Bounds from concavity in the ionic Hubbard model on a chain with four-rings, pentagons and five sites per cell at n = 1

Spin-½ electrons move on an infinite one-dimensional lattice with sites A, B, C, D and E in each cell. Each cell's bonds, with the far end's cell offset in brackets, are of three types:
  α: A–B, A–E, B–D, D–E
  β: B–C, C–E(1)
  γ: B–B(1), E–E(1)
Coordination numbers are 2 for A, C and D, and 5 for B and E.

  H = −Σ_bonds t T_ij + Σ_sites [U d_i + ε n_i],

with T_ij = Σ_σ (c†_iσ c_jσ + h.c.), n_i = n_i↑ + n_i↓ and d_i = n_i↑ n_i↓. Here t = 1 and U = 3; ε = −1 on A and D; ε = 1 on B, C and E. There is n = 1 electron per site, and e is the ground-state energy per site. Let x = 1 be the size of ε. What do energy bounds at other values of x prove about w = ⟨∂H/∂x⟩ per site, in any ground state at x = 1?

Bounds on e and w are rounded outwards (lower ones down, upper ones up). Gaps come from the printed numbers.

Here w = −0.4⟨n_i on A and D⟩ + 0.4⟨n_i on B and E⟩ + 0.2⟨n_i on C⟩, averaged over equivalent terms. The ground state at x = 1 is a trial state at any other x, so e(x) ≤ e(1) + (x − 1)w. A lower bound at a larger x therefore limits w from below, and one at a smaller x from above.

Lower bounds come from Anderson's argument. In a symmetry-averaged state equivalent terms have equal means, so one cell of H − μ Σ n_i has the same mean as any cluster operator h with the same total coefficient for each type of term. That mean is at least the lowest level of h over all particle numbers. The equivalent sites are A ~ D and B ~ E. The coefficients are optimized on the sites A0 B0 C0 B1, and then on B0 C0 A1 B1 C1 D1 E1 B2, there with T_ij and S_i·S_j allowed on further pairs (S_i the spin at i), in 12 s a point. Sites are named by position, so B1 is site B of cell 1. Upper bounds are from matrix-product states of bond dimension up to 56. The gap between the two is given relative to the energy that the upper bound gains over uncorrelated sites, filled at random so as to minimize just the on-site terms.

At x = 1, with sites numbered from 1 as listed, the coefficients on four sites, at μ = 1.51, round to
  h = −4 T_12 − 2 T_23 − 2 T_24 + 6 d_1 + 6.12 d_2 − 0.12 d_4 + 3 d_3 − 5.02 n_1 − 1.19 n_2 + 0.17 n_4 − 0.51 n_3.
With 0, 1, 2, … electrons the lowest levels are about 0.00, −7.86, −13.39, −14.090, −14.090, −14.092, −12.31, −6.39, 1.90. The proved minimum gives e ≥ [−14.0919 + 1.51 × 5]/5 ≥ −1.309.

At x = 2, the coefficients on four sites, at μ = 1.61, round to
  h = −4 T_12 − 2 T_23 − 2 T_24 + 6 d_1 + 5.56 d_2 + 0.44 d_4 + 3 d_3 − 7.22 n_1 + 0.3 n_2 + 0.48 n_4 + 0.39 n_3.
The levels are about 0.00, −9.09, −14.89, −15.296, −15.296, −14.47, −12.15, −5.83, 2.90. The proved minimum gives e ≥ [−15.2958 + 1.61 × 5]/5 ≥ −1.450.

The table's other lower bounds, including all those on 8 sites, come from separate certificates that are not shown. Unless stated otherwise, what follows uses the better lower bound in each row.
x | lower bound, 4 sites | lower bound, 8 sites | upper bound | uncorrelated sites | gap
0 | −1.424 | −0.937 | – | – | –
0.25 | −1.379 | −0.891 | – | – | –
0.5 | −1.345 | −0.854 | −0.750 | 0.100 | 12%
0.75 | −1.321 | −0.826 | – | – | –
1 | −1.309 | −0.811 | −0.686 | 0.200 | 14%
1.5 | −1.353 | −0.836 | – | – | –
2 | −1.450 | −0.979 | −0.878 | 0 | 12%
3 | −1.758 | −1.386 | – | – | –
4 | −2.184 | −1.885 | – | – | –

The chords from x = 1 are:
  to 0: w ≤ (−0.686 + 0.937) ≤ 0.251
  to 0.25: w ≤ (−0.686 + 0.891)/0.75 ≤ 0.274
  to 0.5: w ≤ (−0.686 + 0.854)/0.5 ≤ 0.336
  to 0.75: w ≤ (−0.686 + 0.826)/0.25 ≤ 0.560
  to 1.5: w ≥ (−0.836 + 0.686)/0.5 ≥ −0.300
  to 2: w ≥ (−0.979 + 0.686) ≥ −0.293
  to 3: w ≥ (−1.386 + 0.686)/2 ≥ −0.350
  to 4: w ≥ (−1.885 + 0.686)/3 ≥ −0.400
So −0.293 ≤ w ≤ 0.251, from x = 2 and 0. The trial state has 0.021 (uncertified). With four sites the range is −0.500 to 0.738. The short chord to 1.5 is not the best, and over so small a step the gap 0.125 amounts to 0.25 in w.

At x = 0.5 the best chords go to 1.5 and 0: w ≥ (−0.836 + 0.750) ≥ −0.086 and w ≤ (−0.750 + 0.937)/0.5 ≤ 0.374, against 0.154 in the trial state.
At x = 2 the best chords go to 4 and 1.5: w ≥ (−1.885 + 0.878)/2 ≥ −0.504 and w ≤ (−0.878 + 0.836)/0.5 ≤ −0.084, against −0.353 in the trial state.
These two ranges overlap, so they do not prove that w changes at all. Concavity also fills in the table: e(1.25) is at least the average of −0.811 and −0.836, so at least −0.824, and at most −0.686 + 0.25 × (0.251) ≤ −0.623.